Quantum free energy of scalar vibrations on the stacked dice lattice with two types of bond at T = 1/4

The infinite stacked dice lattice has sites A, B and C in each cell (r₁,r₂,r₃). With a bare letter meaning cell 0, the bonds of type 1 are the translates of A–B, A–B(−1,0,0), A–B(0,−1,0), B–B(0,0,1), B–C, B–C(−1,0,0) and B–C(0,−1,0); those of type 2 are the translates of A–A(0,0,1) and C–C(0,0,1). Each site has one displacement u, with mass 1. Bonds have energy ½κ(u − u′)², with κ = 2 on type 1 and 1 on type 2. With ħ and Boltzmann's constant 1, bound W, the excess of the quantum over the classical free energy per mode.

Bounds are rounded outwards (lower ones down, upper ones up), and the gaps between them come from the printed numbers.

W is the mean of g = T ln(sinh y/y), y = 2√x, over the eigenvalues x = ω² of D, the matrix of force constants. As a sum of T ln(1 + x/ν²) over Matsubara frequencies ν, g(x) has derivatives of alternating sign. The absolute entries of D map the site weights (2, 5, 2) to (50, 124, 50), at most 25 times as much, so x ≤ 25.

Summing the squares in a row of Dᵏ gives the diagonal of D²ᵏ.
At A and C, D²: 8² + 3×2² + 2×1² = 78; D⁴: 78² + 3×48² + 2×16² + 3×8² + 6×6² + 9×4² + 2×1² = 14062; D⁶: 3×1004² + 944² + 3×256² + 2×243² + 6×224² + 9×128² + 9×32² + 2×24² + 24×16² + 6×14² + 2×1² = 4696092.
At B, D²: 16² + 8×2² = 288; D⁴: 288² + 2×64² + 6×48² + 6×8² + 12×6² + 2×4² = 105808; D⁶: 5440² + 2×1680² + 6×1004² + 6×320² + 12×224² + 2×192² + 12×40² + 6×32² + 12×16² + 12×14² + 2×8² = 42607632.

For k = 0, 1, …, the moments mₖ = ⟨xᵏ⟩ begin 1, 32/3, 148, 7328/3, 44644, 864544, 17333272, 355625920. The means of (25 − x)xᵏ begin 43/3, 356/3, 3772/3, 49268/3, 251556, 4280328.

A Gauss, Radau or Lobatto rule replaces the spectrum by a few weighted nodes with the same moments up to order K, fixing none, one or both ends of x's range as nodes. The others are the roots of a polynomial that is orthogonal under the weight which vanishes at those ends. The rule integrates a Hermite interpolant of g, whose remainder has one sign, so rules with a node at 0 give lower bounds and the others upper bounds.
K = 1: Lobatto gives (43/75) g(0) + (32/75) g(25), so W ≥ 0.747.
   Gauss gives g(32/3), so W ≤ 0.991.
K = 2: Radau gives (77/333) g(0) + (256/333) g(111/8), so W ≥ 0.912.
   Radau gives 0.8572 g(356/43) + (308/2157) g(25) ≈ 0.710 + 0.250, so W ≤ 0.960.
K = 3: Lobatto gives (591/4715) g(0) + 0.77752 g(943/89) + (934/9615) g(25) ≈ 0 + 0.7666 + 0.1701, so W ≥ 0.936.
   Gauss, from the roots of 77x² − 1944x + 9340, gives 0.6586 g(6.455) + 0.34140 g(18.792) ≈ 0.4549 + 0.4965, so W ≤ 0.952.
K = 4: Radau, from the roots of 2335x² − 64512x + 360389, gives 0.04950 g(0) + 0.67917 g(7.7736) + 0.27133 g(19.855) ≈ 0 + 0.5373 + 0.4091, so W ≥ 0.9464.
   Radau, from the roots of 985x² − 21547x + 91984, gives 0.56739 g(5.8145) + 0.38567 g(16.061) + 0.046937 g(25) ≈ 0.3626 + 0.5053 + 0.0822, so W ≤ 0.9501.
K = 5: Lobatto, from the roots of 51741x² − 1294108x + 6551123, gives 0.032896 g(0) + 0.63305 g(7.0488) + 0.30507 g(17.962) + 0.028986 g(25) ≈ 0 + 0.46643 + 0.43060 + 0.05076, so W ≥ 0.9477.
   Gauss, from the roots of 53523x³ − 1947344x² + 20091393x − 56840128, gives 0.3664 g(4.676) + 0.42767 g(10.932) + 0.20592 g(20.775) ≈ 0.19851 + 0.43094 + 0.31983, so W ≤ 0.9493.

Gaps are relative to the last row's midpoint, W ≈ 0.949, and some odd K are skipped.
K | W ≥ | W ≤ | gap/W
6 | 0.94842 | 0.94904 | 0.065%
7 | 0.94863 | 0.94891 | 0.030%
8 | 0.94874 | 0.94887 | 0.014%
10 | 0.948804 | 0.948831 | 0.0028%
12 | 0.9488174 | 0.9488232 | 0.00061%
14 | 0.9488199 | 0.9488214 | 0.00016%
15 | 0.94882031 | 0.94882102 | 7.5×10⁻⁵%
These rules and 16 exact moments took 0.1 s. The Wigner–Kirkwood series begins 16/9 − 148/45 + 117248/8505 − 357152/4725 ≈ −63.31, with growing terms. Over a range of T, K = 8 gives:
T | W ≥ | W ≤
1 | 0.403179 | 0.403180
1/2 | 0.669927 | 0.669929
1/4 | 0.94874 | 0.94887
1/8 | 1.17267 | 1.17337
1/16 | 1.3274 | 1.3290

Doubling the mass of every A changes the moments to 1, 28/3, 255/2, 6334/3, 305777/8, …, and K = 15 then gives 0.84328260 ≤ W′ ≤ 0.84328345. The reduced isotopic partition-function ratio r per A has ln r = 3(W − W′)/T, so 1.266442 ≤ ln r ≤ 1.266462, where Bigeleisen and Mayer's first-order formula gives 2.67.